Is there a gap in a chain of 3 species with biased exchange?

Each site of an infinite chain has the states |0⟩, |1⟩, |2⟩, and H = Σhᵢ, where hᵢ acts on 2 consecutive sites as P₁ + P₂ + P₃ + P₄, with orthogonal projectors on
P₁: 2|01⟩ − 3|10⟩
P₂: 3|02⟩ − |20⟩
P₃: |12⟩ − 2|21⟩
P₄: the span of |11⟩, |22⟩
Bound Δ, the infimum of the positive spectrum over all finite defects and domain walls between zero-energy states.

All bounds are rounded outwards (lower ones down, upper ones up). The percentage width comes from the printed bounds, as does the percentage after “at least”, which is rounded down.

The moves conserve the counts N(1) and N(2). Up to period 3, the repeating pattern on which no term acts is 0.

Upper bounds. H maps a finite defect in such patterns only to other shapes and positions of it, and any positive level among these is at least Δ (z is the Bloch phase per step, tried at ±1). A search of hundreds of defects for low levels gave these examples:
- …000 2 000… only hops, in steps of 1. On it 10H = 10 − 3z − 3z⁻¹. At z = 1 this is 2/5.
- …000 1 000… only hops, in steps of 1. On it 13H = 13 − 6z − 6z⁻¹. At z = 1 this is 1/13.

On 3 sites, h₁+h₂ splits the strings on which it acts into connected classes:
001 010 100: [[4,−6,0], [−6,13,−6], [0,−6,9]]/13, eigenvalues 0, 7/13, 19/13
002 020 200: [[9,−3,0], [−3,10,−3], [0,−3,1]]/10, eigenvalues 0, 7/10, 13/10
011 101 110: [[17,−6,0], [−6,13,−6], [0,−6,22]]/13, eigenvalues 7/13, 19/13, 2
012 021 102 120 201 210: [[66,−52,−60,0,0,0], [−52,221,0,0,−39,0], [−60,0,207,−39,0,0], [0,0,−39,39,0,−52], [0,−39,0,0,53,−60], [0,0,0,−52,−60,194]]/130, characteristic polynomial x(x − 2)(325x² − 650x + 161)², eigenvalues 0, (65 − 2√533)/65 (×2), (65 + 2√533)/65 (×2), 2
022 202 220: [[19,−3,0], [−3,10,−3], [0,−3,11]]/10, eigenvalues 7/10, 13/10, 2
111 (and 1 more with this spectrum): 2
112 121 211 (and 1 more with this spectrum): [[6,−2,0], [−2,5,−2], [0,−2,9]]/5, eigenvalues 3/5, 7/5, 2

Lower bounds. Let εₘ be the least nonzero level of m consecutive terms with open ends. Terms more than 1 apart commute, so their products are ≥ 0, and ‖h‖ ≤ 1. Squaring the block and adding its translates, as Knabe did, then gives Δ ≥ (mεₘ − 1)/(m − 1), which no length below makes positive. More flexibly, a semidefinite program makes Σᵢⱼhᵢhⱼ/(m − |i − j|) − γΣhᵢ/m + Y⊗1 − 1⊗Y ≥ 0 on the block, where Y acts on the excited states of m − 1 terms, within each class of strings that they connect. Over all translates Y cancels and only distant products are missing, so H² ≥ γH and Δ ≥ γ.
m | largest matrix | εₘ ≥ | in the class of | unknowns in Y | γ | seconds
2 | 6 | 0.2896 | 012 | 5 | fails (≈ −0.42) | 0.03
3 | 12 | 0.1370 | 0012 | 47 | fails (≈ −0.038) | 0.05
4 | 30 | 0.0879 | 00012 | 339 | 0.0609 | 0.3
5 | 90 | 0.0684 | 000012 | 2417 | 0.0769230 | 4
6 | 210 | 0.0595 | 0000012 | – | not run | 0.2

What mattered at m = 4. Each version of that inequality is limited by a worst block state (uncertified), whose products at distance 0, 1, … add up to about the best γ, in units of its energy. With Y = 0 it has 24, 44, 25, 7% of its energy on successive terms, whereas Y forces equal shares.
version | % of its energy in the leading parts of h | products by distance | γ
Y = 0 | P₁: 66, P₃: 32, P₂: 2 | 1.000, −1.223, 0.014, 0.001 | none
no products beyond distance 1 | P₁: 38, P₂: 32, P₃: 30 | 1.000, −1.074 | none
full | P₂: 42, P₁: 31, P₃: 27 | 1.0000, −0.9963, 0.0446, 0.0126 | 0.0609

So 0.0769230 ≤ Δ ≤ 1/13, a width of under 0.001% of the upper bound. The level ε₆ ≤ 0.0596, with 18, 35, 26, 14, 6, 1% of its energy on successive terms, lies at least 22% below Δ: the ends put it inside the bulk gap.